A wire network of five cells at flux 1/6 per square

1 · 2
3 4 5

Equal digits mark the unit squares of one cell, and thin wires follow the cells' outlines. With f = 1/6 flux quanta per square, bound the lowest eigenvalue λ of (−i d/ds − a)², where a is the vector potential along a wire and junctions are Kirchhoff. In a superconductor, λ sets the Little–Parks shift of Tc.

Bounds are rounded outwards (lower ones down, upper ones up). Percentages come from the printed bounds.

From the picture's lower left corner, the junctions are at A(0, 1), B(1, 1), C(2, 1), D(3, 1), E(1, 0), F(2, 0). A ring of length P whose flux is δ from an integer costs at least (2πδ/P)². Share out each wire's kinetic energy among rings:

cells enclosed | wires | P | flux | level | share | share×level ≥
1 | AB AB′ | 4 | 1/6 | π²/144 | 1/2 | 0.0342
2 | CD CD′ | 4 | 1/6 | π²/144 | 1/2 | 0.0342
1, 3 | AB′ AE BE | 6 | 1/3 | π²/81 | 1/2 | 0.0609
2, 5 | CD′ CF DF | 6 | 1/3 | π²/81 | 1/2 | 0.0609
3, 4 | AB AE BC CF EF | 6 | 1/3 | π²/81 | 1/2 | 0.0609
4, 5 | BC BE CD DF EF | 6 | 1/3 | π²/81 | 1/2 | 0.0609

No wire's shares may exceed 1 in all, and each wire collects share×level from every ring through it. The phase θ is for later.

wire | cells beside it | ℓ | θ = 2πf∫x dy | share used | cost per probability
AB | 1, 3 | 1 | 0 | 1 | 0.0342 + 0.0609 = 0.0951
AB′ | 1 | 3 | −π/3 | 1 | 0.0342 + 0.0609 = 0.0951
AE | 3 | 2 | 0 | 1 | 0.0609 + 0.0609 = 0.1218
BC | 4 | 1 | 0 | 1 | 0.0609 + 0.0609 = 0.1218
BE | 3, 4 | 1 | −π/3 | 1 | 0.0609 + 0.0609 = 0.1218
CD | 2, 5 | 1 | 0 | 1 | 0.0342 + 0.0609 = 0.0951
CD′ | 2 | 3 | −π/3 | 1 | 0.0342 + 0.0609 = 0.0951
CF | 4, 5 | 1 | −2π/3 | 1 | 0.0609 + 0.0609 = 0.1218
DF | 5 | 2 | −π | 1 | 0.0609 + 0.0609 = 0.1218
EF | 4 | 1 | 0 | 1 | 0.0609 + 0.0609 = 0.1218

The cheapest wire bounds the whole, so λ ≥ 0.0951, set by AB, AB′, CD and CD′. From above, London's trial state has constant modulus. If its phase winds (0, 0, 0, 0, 0) times around the cells, its loop currents 2πj obey Kirchhoff's equations, with lengths as resistances and winding − flux as the source:

4j₁ − j₃ = −1/6
4j₂ − j₅ = −1/6
−j₁ + 4j₃ − j₄ = −1/6
−j₃ + 4j₄ − j₅ = −1/6
−j₂ − j₄ + 4j₅ = −1/6

Thus j = (−19, −19, −24, −25, −24)/312, and Σj×(right side) = 37/624. Times 4π², over the total length 16, this gives λ ≤ 0.1464. The windings (0, 0, 0, 1, 0) give the next-lowest value, 0.4627.

Solving on each wire gives an exact count. The levels below k² number Σ⌊kℓ/π⌋ plus the negative pivots of the Hermitian matrix with diagonal Σ cot kℓ and off-diagonals −Σexp(iθ)/sin kℓ.

Here every kℓ is below π, so only the pivots count.

k | pivots, A to F | count
0.3795 | 4.02, 5.13, 6.56, 2.28, 2.76, 0.0014 | 0
0.3796 | 4.02, 5.13, 6.56, 2.27, 2.76, −0.0022 | 1

The count gives 0.144020 ≤ λ ≤ 0.144097. The rings reach 66% of that upper bound, and London's exceeds it by 1.6%.

The three methods at this and other fields:

flux f | rings' bound, best shares | λ | London's bound | windings
1/12 | 0.0250 | 0.0364 to 0.0365 | 0.0366 | (0, 0, 0, 0, 0)
1/6 | 0.0997 | 0.144020 to 0.144097 | 0.147 | (0, 0, 0, 0, 0)
1/4 | 0.214 | 0.302 to 0.303 | 0.330 | (0, 0, 0, 0, 0)
1/3 | 0.152 | 0.419 to 0.420 | 0.507 | (0, 0, 0, 1, 0)
5/12 | 0.215 | 0.435 to 0.436 | 0.535 | (0, 0, 1, 0, 1)
1/2 | 0.342 | 0.432 to 0.433 | 0.558 | (0, 0, 1, 0, 1)